Temple's bound by hand for the lowest Pᵉ level of charges −3, −1, +10 with masses 3, 1, ∞

Particles 1, 2 and 3 have charges −3, −1, +10 and masses 3, 1, ∞, and move in continuous space. With ħ = 1,
H = p₁²/6 + p₂²/2 − 30/r₁ − 10/r₂ + 3/r₁₂,
where r₁ and r₂ are measured from particle 3.
The Pᵉ sector has L = 1 and even parity. It has no s orbitals, so its continuum starts at E∞ = −337.5, the 2p energy of the pair (1, 3). Enclose its lowest level E₁ with a single exponential, relative to the binding energy B = E∞ − E₁.

Bounds are rounded outwards (lower ones down, upper ones up). Gaps and the final percentages come from the printed numbers.

The next level. Removing the positive term 3/r₁₂ lowers the first levels to −350 (2p2p), −343.055… (2p3p) and −340.625 (2p4p). On 2p2p and 2p3p, r₁₂ has the matrix D ≈ [0.50367, −0.17605; −0.17605, 1.2516], and by Cauchy–Schwarz 1/r₁₂ is at least the operator that is D⁻¹ on them and 0 elsewhere (Bazley's projection). Adding 3D⁻¹ to their energies gives [−343.736, 0.881; 0.881, −340.534], with eigenvalues −343.962 and −340.308. 2p4p and the higher states stay put, so, rounding down, E₂ ≥ −340.63. With no level in between, (H − E₁)(H + 340.63) ≥ 0, which is Temple's E₁ ≥ ⟨H⟩ − σ²/(−340.63 − ⟨H⟩) for a state with ⟨H⟩ < −340.63 and variance σ².

An uncorrelated function. Take φ = A exp(−45r₁ − 3.4r₂), with wⱼ = xⱼ + iyⱼ, A = w₁z₂ − z₁w₂ and θᵢ the angle at particle i:
Hφ/φ = −343.28 − 3.2/r₂ + 3/r₁₂.
Here ⟨1/r₂⟩ = 1.7 and ⟨1/r₁₂⟩ ≈ 1.6906, so ⟨H⟩ ≈ −343.2800 − 5.4400 + 5.0718 = −343.6482, which rounds up to −343.648. Also ⟨1/r₁₂²⟩ ≈ 3.7922, ⟨1/r₂²⟩ = 289/75 and ⟨1/(r₂r₁₂)⟩ ≈ 3.7999. The covariances of 1/r₂ and 1/r₁₂ are
[0.9633, 0.9259; 0.9259, 0.9341].
Weighted by the coefficients in Hφ/φ, the diagonal gives 9.864 + 8.407 and the cross terms −17.777, so σ² ≈ 0.494. Subtracting 0.494/3.018 gives −343.812 ≤ E₁ ≤ −343.648.

A correlated function. Take φ = A exp(−45r₁ − 3.6r₂ + 0.05r₁₂):
Hφ/φ ≈ −343.98167 − 2.8/r₂ + 43/(15r₁₂) + 0.75 cos θ₁ + 0.18 cos θ₂.
Here ⟨1/r₂⟩ ≈ 1.77515, ⟨1/r₁₂⟩ ≈ 1.76412, ⟨cos θ₁⟩ ≈ 0.0795164 and ⟨cos θ₂⟩ ≈ 0.993955, so ⟨H⟩ ≈ −343.98167 − 4.97042 + 5.05714 + 0.05964 + 0.17891 = −343.6564, which rounds up to −343.656. The covariances of 1/r₂, 1/r₁₂, cos θ₁ and cos θ₂ are
[1.0507, 1.0063, 0.044724, −0.0094421; 1.0063, 1.0154, −7.3371e-4, −0.0091714; 0.044724, −7.3371e-4, 0.19905, −4.0762e-4; −0.0094421, −0.0091714, −4.0762e-4, 2.3081e-4].
Weighted by the coefficients in Hφ/φ, the diagonal gives 8.2375 + 8.3443 + 0.1120 + 0.000007 and the cross terms −16.3455, so σ² ≈ 0.348. Subtracting 0.348/3.026 gives −343.772 ≤ E₁ ≤ −343.656.

For scale, a separate calculation with 111 Hylleraas terms gives −343.6575965 ≤ E₁ ≤ −343.6575883, whose upper end gives B ≈ 6.16. These are several choices of exp(−αr₁ − βr₂ + γr₁₂), some tuned on a coarse grid:
choice | α, β, γ | E₁ ≤ | σ² | E₁ ≥ | gap/B
hydrogenic | 45, 5, 0 | −342.587 | 17.63 | −351.60 | 1.5
tuned for ⟨H⟩ at γ = 0 | 45, 3.6, 0 | −343.653 | 0.494 | −343.817 | 0.027
tuned for Temple at γ = 0 | 45, 3.4, 0 | −343.648 | 0.494 | −343.812 | 0.027
tuned for ⟨H⟩ | 45, 3.6, 0.05 | −343.656 | 0.348 | −343.772 | 0.019
tuned for Temple | 45, 3.6, 0.05 | −343.656 | 0.348 | −343.772 | 0.019
exact cusps | 45, 5, 1.125 | −343.397 | 56.2 | −363.8 | 3.3

One more term, ψ = (1 + t f) A exp(−45r₁ − 3.6r₂ + 0.05r₁₂), with t chosen for the lower bound:
f | t | E₁ ≤ | σ² | E₁ ≥ | gap/B
r₁₂² | −0.011 | −343.6558 | 0.335 | −343.767 | 0.018
r₁r₂ cos θ₃ | 0.027 | −343.656 | 0.328 | −343.765 | 0.018
r₂² | 0.13 | −343.644 | 0.361 | −343.764 | 0.019
The table leaves out f = r₁₂, (r₁ − r₂)², r₁r₂, r₁, r₂ and (r₁₂ − r₂), each of which removes under 3% of the lower bound's error. For f = r₂², in Lehmann's form, E₁ ≥ −340.63 + ‖(H + 340.63)ψ‖²/⟨ψ|H + 340.63|ψ⟩ ≈ −340.63 − (9.5072 + 11.068t + 3.9433t²)/(3.0264 + 3.6415t + 0.84900t²), which at t = 0.13 is at least −343.764.

Measured from −343.6575883, that function's upper bound is 0.22% of B higher and its lower bound 1.7% lower, against 103% without repulsion. Bazley's small matrix itself gives E₁ ≥ −343.97, which is 5.1% lower.